Density-matrix bounds for CF₂⁺ as F1–C–F2 bends, (7e, 7o)

The model geometry is C2v, with these bond lengths in Å: each C–F 1.21. Angle: F1–C–F2 125°. From there the angle F1–C–F2 is set to θ = 90°, 105°, 120°, 135°, 150°, 165° and 180°. At each point H is the Coulomb Hamiltonian of 7 electrons in the 7 natural orbitals of a ²A₁ CASSCF/cc-pVDZ solution, with 8 inner orbitals (4 a₁, 1 a₂, 3 b₂) kept full. This finite model is defined by its integrals in double precision, and its lower bounds say nothing about the continuum.

Orbitals at 120° (C2v labels; main atomic weights):
1 (a₁): σ(C–F); F 2p 68%, C 2s 26%
2 (b₂): σ(C–F); F 2p 70%, C 2p 26%
3 (b₁): π(C–F); F 2p 78%, C 2p 21%
4 (a₁): on C; C 2p 49%, C 2s 38%
5 (b₁): π*(C–F); C 2p 74%, F 2p 21%
6 (a₁): σ*(C–F); C 2s 27%, C 2p 25%, F 2p 23%, non-valence 16%
7 (b₂): σ*(C–F); C 2p 50%, F 2p 20%, non-valence 19%

E(θ) is H's lowest doublet eigenvalue, in millihartree (mEh) from −236.292 hartree. The correlation energy will mean its depth below Φ, the high-spin determinant of these orbitals with most weight in that state. How do the lower bounds hold up along this path, and what do they prove about its shape?

Energy bounds are rounded outwards (lower ones down, upper ones up). The gaps and percentages that follow come from the printed numbers.

⟨H⟩ is linear in the one- and two-electron density matrices (the moments), so its minimum under conditions that every state obeys is a lower bound, here certified in interval arithmetic. The minimizing moments are called the optimum. With annihilators a, occupations n = a†a and their total N, ⟨B†B⟩ ≥ 0 for any linear combination B of monomials aa (D), a†a† (Q) or a†a (G). For aaa (T1) or a†aa (T2), the three-electron terms cancel in ⟨B†B + BB†⟩ ≥ 0. With S_z = S = 1/2, the sum rules are ⟨X(N↑ − 4)⟩ = ⟨X(N↓ − 3)⟩ = ⟨XS₊⟩ = 0 for X = 1 or a†a.

Full CI gives the trial state Ψ (²A₁), which is numerically exact, so the gaps below are the lower bounds' own slack.
θ | natural occupations | weight of Φ | correlation energy | E ≤
90° | 1.98 1.98 1.98 1.00 0.02 0.02 0.02 | 0.97 | 77.5 | 25.201
105° | 1.98 1.98 1.98 1.00 0.02 0.02 0.02 | 0.97 | 74.2 | −49.453
120° | 1.98 1.98 1.98 1.00 0.02 0.02 0.02 | 0.97 | 72.5 | −72.346
135° | 1.98 1.98 1.98 1.00 0.02 0.02 0.02 | 0.97 | 72.5 | −67.345
150° | 1.98 1.98 1.98 1.00 0.02 0.02 0.01 | 0.97 | 74.1 | −42.872
165° | 1.98 1.98 1.98 1.00 0.03 0.02 0.02 | 0.97 | 76.8 | −3.276
180° | 1.98 1.98 1.97 1.00 0.03 0.02 0.02 | 0.96 | 79.5 | 35.921

Lower bounds, with each gap as a share of the correlation energy:
θ | DQ | DQG | DQG+T1 | DQG+T1+T2
90° | −206 (298%) | 18.61 (8.5%) | 23.354 (2.4%) | 24.986 (0.28%)
105° | −266 (292%) | −55.73 (8.5%) | −51.140 (2.3%) | −49.647 (0.26%)
120° | −284 (292%) | −78.49 (8.5%) | −74.006 (2.3%) | −72.530 (0.25%)
135° | −280 (293%) | −73.40 (8.4%) | −69.060 (2.4%) | −67.527 (0.25%)
150° | −260 (293%) | −48.82 (8.0%) | −44.692 (2.5%) | −43.061 (0.26%)
165° | −226 (290%) | −9.34 (7.9%) | −5.29 (2.6%) | −3.478 (0.26%)
180° | −183 (275%) | 29.05 (8.6%) | 33.76 (2.7%) | 35.722 (0.25%)
mean seconds | 0.09 | 0.2 | 0.3 | 2.3

Next is the DQG optimum, uncertified. An eigenvalue is the least value of a condition's mean square over B with coefficients of norm 1 (– if above −10⁻⁵).
θ | DQG gap | largest difference from Ψ's occupations | T1 eigenvalue | T2 eigenvalue | gap closed by T1
90° | 6.591 | 0.0046 | −0.0041 | −0.0068 | 72%
105° | 6.277 | 0.0049 | −0.0038 | −0.0059 | 73%
120° | 6.144 | 0.0052 | −0.0034 | −0.0051 | 73%
135° | 6.055 | 0.0056 | −0.0034 | −0.0050 | 72%
150° | 5.948 | 0.0062 | −0.0035 | −0.0051 | 69%
165° | 6.064 | 0.0070 | −0.0038 | −0.0056 | 67%
180° | 6.871 | 0.0074 | −0.0056 | −0.0094 | 69%

At 120°, Ψ has the leading weights |2221000⟩ 0.971, |1121011⟩ 0.0048, |2111101⟩ 0.0042 (digits are occupations of that point's natural orbitals, in order). The DQG optimum violates T1, for example on orbitals 1 [σ(C–F)], 3 [π(C–F)] and 5 [π*(C–F)]. For B = a₅↓a₃↓a₁↓ (braces are anticommutators), {B†, B} = n₁↓n₃↓n₅↓ + (1−n₁↓)(1−n₃↓)(1−n₅↓) = 1 − n₁↓ − n₃↓ − n₅↓ + n₁↓n₃↓ + n₁↓n₅↓ + n₃↓n₅↓ has the mean 0.0001 in Ψ, but −0.0013 in that optimum. Alone, this inequality gives E ≥ −78.43, closing 1.0% of the gap.

That optimum also violates T2, for example on orbitals 3 [π(C–F)], 4 [on C] and 5 [π*(C–F)]. Take B₁ = a†₄↑a₅↓a₄↓ and B₂ = a†₅↑a₅↓a₃↓.
rounded mean of | Ψ | DQG
{B₁†, B₁} = (1−n₄↑)n₄↓n₅↓ + n₄↑(1−n₄↓)(1−n₅↓) = n₄↑ − n₄↑n₄↓ − n₄↑n₅↓ + n₄↓n₅↓ | 0.9859 | 0.9848
{B₂†, B₂} = n₃↓(1−n₅↑)n₅↓ + (1−n₃↓)n₅↑(1−n₅↓) | 0.0016 | 0.0009
{B₁†, B₂} = −[n₅↓ + (1−n₅↓)]a†₄↓a†₅↑a₄↑a₃↓ = −a†₄↓a†₅↑a₄↑a₃↓ | −0.0297 | −0.0405
In the last column the cross term's size exceeds the Cauchy–Schwarz limit √(0.9848×0.0009) = 0.0298. For B = B₁ + 17B₂, ⟨B†B + BB†⟩ = 0.9848 + 289×0.0009 − 34×0.0405 = −0.1321, against 0.4385 in Ψ. Alone, this 2×2 block gives E ≥ −78.47, closing 0.3% of the gap.

At 180°, where the DQG gap is largest in mEh, Ψ has the leading weights |2221000⟩ 0.963, |2111101⟩ 0.0068, |1211110⟩ 0.0061. The DQG optimum violates T1, for example on orbitals 2 [σ(C–F)] and 5, 7 [σ*(C–F)]. For B = a₇↓a₅↓a₂↓, {B†, B} = n₂↓n₅↓n₇↓ + (1−n₂↓)(1−n₅↓)(1−n₇↓) = 1 − n₂↓ − n₅↓ − n₇↓ + n₂↓n₅↓ + n₂↓n₇↓ + n₅↓n₇↓ has the rounded mean 0.000 in Ψ, but −0.002 in that optimum. Alone, this inequality gives E ≥ 29.13, closing 1.2% of the gap.

That optimum also violates T2, for example on orbitals 1 [π(C–F)], 3 [σ(C–F)], 4 [π*(C–F)], 5 [σ*(C–F)] and 6 [π*(C–F)]. Take B₁ = a†₆↓a₄↑a₃↑ and B₂ = a†₁↓a₅↑a₄↑.
rounded mean of | Ψ | DQG
{B₁†, B₁} = n₃↑n₄↑(1−n₆↓) + (1−n₃↑)(1−n₄↑)n₆↓ = n₆↓ + n₃↑n₄↑ − n₃↑n₆↓ − n₄↑n₆↓ | 0.9770 | 0.9801
{B₂†, B₂} = (1−n₁↓)n₄↑n₅↑ + n₁↓(1−n₄↑)(1−n₅↑) | 0.0027 | 0.0000
{B₁†, B₂} = −[n₄↑ + (1−n₄↑)]a†₁↓a†₃↑a₆↓a₅↑ = −a†₁↓a†₃↑a₆↓a₅↑ | −0.0446 | −0.0531
In the last column B₂ has a mean square of about zero, which by Cauchy–Schwarz leaves no room for such a cross term. For B = B₁ + 12B₂, ⟨B†B + BB†⟩ = 0.9801 + 144×0.0000 − 24×0.0531 = −0.2943, against 0.2954 in Ψ. Alone, this 2×2 block gives E ≥ 29.08, closing 0.4% of the gap.

One point's lower bound and another's upper bound enclose E(180°) − E(120°), which the trial energies put at 108.267.
conditions | at least | at most | width over that
DQG | 29.05 − (−72.346) = 101.396 | 35.921 − (−78.49) = 114.411 | 12%
DQG+T1 | 33.76 − (−72.346) = 106.106 | 35.921 − (−74.006) = 109.927 | 3.5%
DQG+T1+T2 | 35.722 − (−72.346) = 108.068 | 35.921 − (−72.530) = 108.451 | 0.35%
DQG+T1 proves that 120° is the lowest of these points in this orbital space, whereas DQG cannot rule out 135°.